Ten impenetrable particles of unequal masses

Point particles of masses 2, 4, 3, 2, 3, 1, 1, 4, 2 and 4 keep that order in a hard box of length 1. H = −Σ(1/mᵢ)∂ᵢ², and ψ vanishes at every contact, so this is a billiard in a 10-simplex. Bound its ground energy E, in units of π².

Bounds are rounded outwards (lower ones down, upper ones up). Percentages come from the printed bounds.

Equal masses m are free fermions with E = 385/m, and adding mass lowers E, so 385/4 ≤ E ≤ 385.

Let s₀, …, s₁₀ be the gaps. Their product φ is positive, and its local energy Hφ/φ, whose minimum is a lower bound (Barta), is 1/(s₀s₁) + 1/(2s₁s₂) + 2/(3s₂s₃) + 1/(s₃s₄) + 2/(3s₄s₅) + 2/(s₅s₆) + 2/(s₆s₇) + 1/(2s₇s₈) + 1/(s₈s₉) + 1/(2s₉s₁₀). Apply AM–GM with the weights (8, 4, 5, 6, 4, 8, 8, 3, 6, 5)/57. The resulting monomial is least at s = (8, 12, 9, 11, 10, 12, 16, 11, 9, 11, 5)/114, so π²E ≥ 8×57³/(5⁵·8²⁴·9¹⁸·10¹⁰·11³³·12⁴³·15⁵·16²⁸·20⁵)^(1/57), or E ≥ 107.7.

Dropping the kinetic energy of every (k + 1)-th particle turns it into a wall that may stand anywhere. A block between walls costs e/length², and by Hölder the blocks together cost at least (Σ∛e)³. Unequal blocks are triangles and tetrahedra, certified by finite elements. Their e and all cube roots are rounded down.

k | frozen particles | blocks' masses and e | cost
1 | 1, 3, 5, 7, 9 | (4) 1/4; (2) 1/2; (1) 1; (4) 1/4; (4) 1/4 | (0.629 + 0.793 + 1 + 0.629 + 0.629)³ ≥ 49.83
1 | 2, 4, 6, 8, 10 | (2) 1/2; (3) 1/3; (3) 1/3; (1) 1; (2) 1/2 | (0.793 + 0.693 + 0.693 + 1 + 0.793)³ ≥ 62.66
2 | 1, 4, 7, 10 | (4, 3) 1.450; (3, 1) 3.111; (4, 2) 1.821 | (1.131 + 1.459 + 1.221)³ ≥ 55.34
2 | 2, 5, 8 | (2) 1/2; (3, 2) 2.062; (1, 1) 5; (2, 4) 1.821 | (0.793 + 1.272 + 1.709 + 1.221)³ ≥ 124.6
2 | 3, 6, 9 | (2, 4) 1.821; (2, 3) 2.062; (1, 4) 2.812; (4) 1/4 | (1.221 + 1.272 + 1.411 + 0.629)³ ≥ 93.14
3 | 1, 5, 9 | (4, 3, 2) 4.953; (1, 1, 4) 9.474; (4) 1/4 | (1.704 + 2.115 + 0.629)³ ≥ 88.00
3 | 2, 6, 10 | (2) 1/2; (3, 2, 3) 5.325; (1, 4, 2) 7.895 | (0.793 + 1.746 + 1.991)³ ≥ 92.95
3 | 3, 7 | (2, 4) 1.821; (2, 3, 1) 8.346; (4, 2, 4) 4.446 | (1.221 + 2.028 + 1.644)³ ≥ 117.1
3 | 4, 8 | (2, 4, 3) 5.043; (3, 1, 1) 10.12; (2, 4) 1.821 | (1.714 + 2.163 + 1.221)³ ≥ 132.4

Each particle moves in k of its k + 1 rows, so E ≥ 49.83 + 62.66 ≥ 112.4, E ≥ (55.34 + 124.6 + 93.14)/2 ≥ 136.5 and E ≥ (88.00 + 92.95 + 117.1 + 132.4)/3 ≥ 143.4. From above, try Πsᵃ, with a power a for each gap.

gap | adjacent Σ1/m | a | Σ(1/m)/(2a − 1) | mean s
s₀ | 1/2 | 5/4 | 1/3 | 3.5/44 = 0.080
s₁ | 1/2 + 1/4 = 3/4 | 3/2 | 3/8 | 4/44 = 0.091
s₂ | 1/4 + 1/3 = 7/12 | 5/4 | 7/18 | 3.5/44 = 0.080
s₃ | 1/3 + 1/2 = 5/6 | 3/2 | 5/12 | 4/44 = 0.091
s₄ | 1/2 + 1/3 = 5/6 | 3/2 | 5/12 | 4/44 = 0.091
s₅ | 1/3 + 1 = 4/3 | 7/4 | 8/15 | 4.5/44 = 0.102
s₆ | 1 + 1 = 2 | 2 | 2/3 | 5/44 = 0.114
s₇ | 1 + 1/4 = 5/4 | 7/4 | 1/2 | 4.5/44 = 0.102
s₈ | 1/4 + 1/2 = 3/4 | 3/2 | 3/8 | 4/44 = 0.091
s₉ | 1/2 + 1/4 = 3/4 | 3/2 | 3/8 | 4/44 = 0.091
s₁₀ | 1/4 | 1 | 1/4 | 3/44 = 0.068

With Σ(2a + 1) = 44 and the fourth column's sum, Dirichlet's integral gives π²E ≤ 43×42×(1667/360)/4. A polynomial factor improves on it:

degree | terms | E ≤ | excess over 143.4 | time
0 | 1 | 211.9 | 48% | 8 ms
1 | 11 | 209.9 | 46% | 9 ms
2 | 66 | 194.5 | 36% | 20 ms
3 | 286 | 189.7 | 32% | 0.2 s

So 143.4 ≤ E ≤ 189.7, where the lower bound is that of k = 3. The last trial state has the mean gaps (0.076, 0.087, 0.080, 0.091, 0.092, 0.108, 0.123, 0.106, 0.088, 0.087, 0.062).